Quantum free energy of a well with threefold symmetry at T = 1/3

With ħ and Boltzmann's constant 1, H = (p_x² + p_y²)/2 + V on the whole plane, and V = (1/4)(x² − y² + (1/2)x)² + (1/4)(2xy − (1/2)y)² + (1/2)(x² + y²)². Bound F = −T ln Z, where Z = tr e^(−H/T).

Bounds are rounded outwards (lower ones down, upper ones up), and the gaps between them come from the printed numbers, unless stated otherwise.

Expanded, V = (3/4)x⁴ + (3/2)x²y² + (3/4)y⁴ + (1/4)x³ − (3/4)xy² + (1/16)x² + (1/16)y².

Take a Gaussian state centred at 0 with covariances [2/7, 0; 0, 2/7] in position and [8/9, 0; 0, 8/9] in momentum. By Wick, ⟨x⁴⟩ = 12/49, ⟨x²y²⟩ = 4/49, ⟨y⁴⟩ = 12/49, ⟨x³⟩ = 0, ⟨xy²⟩ = 0, ⟨x²⟩ = 2/7 and ⟨y²⟩ = 2/7, so ⟨H⟩ = 8/9 + 9/49 + 6/49 + 9/49 + 1/56 + 1/56 = 2495/1764. The covariances' product has eigenvalues (n + ½)² = 16/63, 16/63, and those Bose occupations give the entropy S = Σ[(n + 1)ln(n + 1) − n ln n] ≈ 0.0517. Any state has ⟨H⟩ − TS ≥ F (Gibbs–Bogoliubov), so F ≤ 1.3972.

Oscillator states |n,m⟩ of frequencies 9/5 and 9/5 have ⟨H⟩ ≈ 0.34722n² + 0.46296nm + 0.34722m² + 1.5134n + 1.5134m + 1.3977, whose lowest values are 1.398, 3.258, 3.258, 5.582, 5.813, 5.813. By Peierls's inequality their Boltzmann factors sum to at most Z, so all those with n, m ≤ 17 together give F ≤ 1.3952.

From below, V = (4/5)x² + (4/5)y² − 8/25 + P with P = (1/4)(x² − y² + (1/2)x)² + (1/4)(2xy − (1/2)y)² + (1/2)(x² + y² − 4/5)² ≥ 0. Dropping P lowers every level, and leaves a harmonic well with floor −8/25 and ω² = 8/5, 8/5. The floor plus Σ T ln(2 sinh(ω/2T)), about −0.32000 + 0.62487 + 0.62487, gives F ≥ 0.9297.

Golden–Thompson, tr e^(A+B) ≤ tr e^A e^B, puts F above its classical value: Z ≤ (T/2π) ∫e^(−V/T). The first factor is 0.05305, and interval arithmetic puts the integral at most 1.7705, so F ≥ 0.7884.

Jensen's inequality for paths about their centroid (Feynman–Hibbs) smears V with variance 1/(12T) = 1/4 into (3/4)x⁴ + (3/2)x²y² + (3/4)y⁴ + (1/4)x³ − (3/4)xy² + (25/16)x² + (25/16)y² + 13/32. The same formula then bounds Z from below, with an integral of at least 0.17149, so F ≤ 1.5666.

Another split, picked for its gap in a larger basis, is V = 3x² + 3y² − 9/2 + P with P = (1/4)(x² − y² + (1/2)x)² + (1/4)(2xy − (1/2)y)² + (1/2)(x² + y² − 3)². Now keep P, and let Π project on the harmonic well's states of few quanta. The levels of ΠHΠ bound F from above. Replacing P by the smaller PΠ(ΠPΠ)⁻¹ΠP (Bazley–Fox) bounds it from below, and changes only finitely many harmonic levels, so the rest sum exactly. Gaps are relative to the estimated mean energy above V's minimum, Δ ≈ 1.39.
quanta | states | F ≥ | F ≤ | gap/Δ | time
1 | 3 | 1.204 | 1.497 | 21% | <0.01 s
2 | 6 | 1.363 | 1.380 | 1.2% | <0.01 s
4 | 15 | 1.3692 | 1.3707 | 0.11% | <0.01 s
6 | 28 | 1.36954 | 1.36978 | 0.017% | 0.01 s
8 | 45 | 1.3696093 | 1.3696188 | 0.00068% | 0.02 s
12 | 91 | 1.3696116 | 1.3696120 | 2.9×10⁻⁵% | 0.04 s
With 15 states the first levels lie in [1.372, 1.374], [3.11, 3.15], [3.11, 3.15], [5.15, 5.23], [5.15, 5.23], [5.42, 5.53]. With the first split, 45 states would leave an unrounded gap of 0.12% of Δ.

These are the bounds on F over a range of temperatures, with each simple method's parameters chosen anew.
T | harmonic: F ≥ | classical: F ≥ | 91 states | Gaussian: F ≤ | Peierls: F ≤ | Hibbs: F ≤
2/3 | 0.743 | 0.874 | [1.278, 1.279] | 1.319 | 1.316 | 1.321
1/3 | 0.929 | 0.788 | [1.369, 1.370] | 1.398 | 1.396 | 1.567
1/6 | 0.943 | 0.570 | [1.373, 1.374] | 1.398 | 1.398 | 2.466
1/12 | 0.944 | 0.374 | [1.373, 1.374] | 1.398 | 1.398 | 6.748